Casimir inequalities for a spin-(1, ½) Heisenberg strip with two sites, one pentagon and one hexagon per cell

Each cell n ∈ ℤ has spins aₙ and bₙ of lengths 1 and ½ (ħ = 1), and

H = Σₙ [aₙ·bₙ + bₙ·aₙ₊₁ + aₙ·aₙ₊₂].

Bound the ground-state energy per cell, e, in exact rationals by adding angular momenta.

Bounds and percentage ranges are rounded outwards (lower ends down, upper ends up), but a fraction's decimal after ≈ is rounded to the nearest. The gap and percentages come from the printed bounds.

Averaged over n, let x = ⟨aₙ·bₙ + bₙ·aₙ₊₁⟩/2 and y = ⟨aₙ·aₙ₊₂⟩, so that e = 2x + y. A block here is two groups of spins, with one coupling inside each and one between them. The pairs in a group of total length A add up to [A(A + 1) − Σs(s + 1)]/2, and groups of lengths A ≥ B have a scalar product in [−B(A + 1), AB]. A block's lowest level, averaged over its images under the lattice's symmetries, is a linear inequality on the means, and a linear program combines these.

Single bonds give x ≥ −1 and y ≥ −2, so e ≥ −2 − 2 = −4.

Blocks of three spins:
- b₁·(a₁ + a₂) ≥ −½×(2 + 1), so x ≥ −3/4 (the last optimum had −1).
- a₃·(a₁ + a₅) ≥ −1×(2 + 1), so y ≥ −3/2 (was −2).
Then e = 2x + y ≥ −3/2 − 3/2 = −3. An optimal point is x = −3/4, y = −3/2.

Blocks of four spins:
- a₃·(a₁ + b₂ + a₅) ≥ −1×(5/2 + 1), so x + 2y ≥ −7/2 (was −15/4).
Then e = (3/2)x + (1/2)(x + 2y) ≥ −9/8 − 7/4 = −23/8 = −2.875. An optimal point is x = −3/4, y = −11/8.

Blocks of five spins:
- a₃·(a₁ + b₂ + b₃ + a₅) ≥ −1×(3 + 1), so x + y ≥ −2 (was −17/8).
Then e = x + (x + y) ≥ −3/4 − 2 = −11/4 = −2.75. An optimal point is x = −3/4, y = −5/4. Such blocks of six gain nothing in x and y alone.

Bring in the uncoupled p = ⟨aₙ·aₙ₊₁⟩, which must cancel in the end:
- With a₁ + a₂ of length 0, 1 or 2, 4 b₁·(a₁ + a₂) + a₁·a₂ is at least 0 − 2 = −2, −4 − 1 = −5 or −6 + 1 = −5, so 8x + p ≥ −5.
- With a₁ + a₃ of length 0, 1 or 2, −a₂·(a₁ + a₃) + a₁·a₃ is at least 0 − 2 = −2, −1 − 1 = −2 or −2 + 1 = −1, so y − 2p ≥ −2.
Then e = (14/15)(x + y) + (2/15)(8x + p) + (1/15)(y − 2p) ≥ −28/15 − 2/3 − 2/15 = −8/3 ≈ −2.6667. An optimal point is x = −2/3, y = −4/3, p = 1/3.

All two-group blocks of up to six among nine consecutive spins (ordered a₁, b₁, a₂, …), with 12 unknowns, give e ≥ −2.5269 from 11 inequalities, a separate certificate that is not printed. The uncoupled p was picked with hindsight, by trying subsets of the means in this program's certificate.

From above, take products of blocks in which two groups at full length are coupled to their least total spin. The projection theorem gives the moments, and a bond between blocks has their product. Periods of 1, 2, 3 and 4 cells were searched.
- Single spins, repeated every four cells: point a₁, a₂, b₃, b₄ up and b₁, b₂, a₃, a₄ down. Then x = (−6×1/2 + 2×1/2)/8 = −1/4 and y = −1, so e ≤ −3/2 = −1.5.
- Pairs, repeated every four cells: couple a₂ with b₂ to total spin ½, pointing up, so that ⟨a₂·b₂⟩ = −1, ⟨aᶻ₂⟩ = 2/3 and ⟨bᶻ₂⟩ = −1/6; likewise a₄ with b₄, pointing down; point a₁, b₃ up and b₁, a₃ down. Then x = (−2×1/2 − 2×1 − 2×1/3 + 2×1/6)/8 = −5/12 and y = (−2×1 − 2×4/9)/4 = −13/18, so e ≤ −14/9 ≈ −1.5556.
- Up to five spins, repeated every four cells: couple a₁ + b₂ (spin 3/2) with b₁ + a₃ (spin 3/2) to a singlet, so that, for example, ⟨a₁·a₃⟩ = −5/3, ⟨b₁·b₂⟩ = −5/12 and ⟨a₁·b₁⟩ = −5/6; couple a₂ + b₃ + b₄ (spin 2) with a₄ to total spin 1, pointing up, so that, for example, ⟨a₂·a₄⟩ = −3/2, ⟨b₃·a₄⟩ = −3/4, ⟨aᶻ₂⟩ = 3/4, ⟨bᶻ₃⟩ = 3/8 and ⟨aᶻ₄⟩ = −1/2. Then x = (−2×5/6 + 4×0 − 2×3/4)/8 = −19/48 and y = (−5/3 − 3/2 + 0 − 3/8)/4 = −85/96, so e ≤ −161/96 ≈ −1.6771.

Numerically, weighted clusters of 10 spins certify e ≥ −2.438 (0.6 s for the best cluster tried), and a matrix-product state of bond dimension 32 certifies e ≤ −2.212 (2 s). The gap between the rational bounds −2.5269 (from all two-group blocks) and −161/96 is 0.850, about 38% of |e| ≈ 2.212. By the numerical bounds, the rational lower bound's own error is 10 to 38% of that gap.

The matrix-product state has x = −0.515, y = −1.182 and p = 0.044 (uncertified). Its excess over −8/3, which includes its own error, is the sum of each inequality's slack times its multiplier:

inequality | slack | multiplier | product
x + y ≥ −2 | 0.303 | 14/15 | 0.283
8x + p ≥ −5 | 0.924 | 2/15 | 0.123
y − 2p ≥ −2 | 0.730 | 1/15 | 0.049

These products, from the rounded means, add up to 0.455.

With coupling J on the y bonds, e = 2x + Jy. Leaving out the uncoupled pairs, the inequalities above give:

J | optimal x, y | e ≥
0 to 2 | −3/4, −5/4 | −3/2 − (5/4)J
2 to 4 | −1/2, −3/2 | −1 − (3/2)J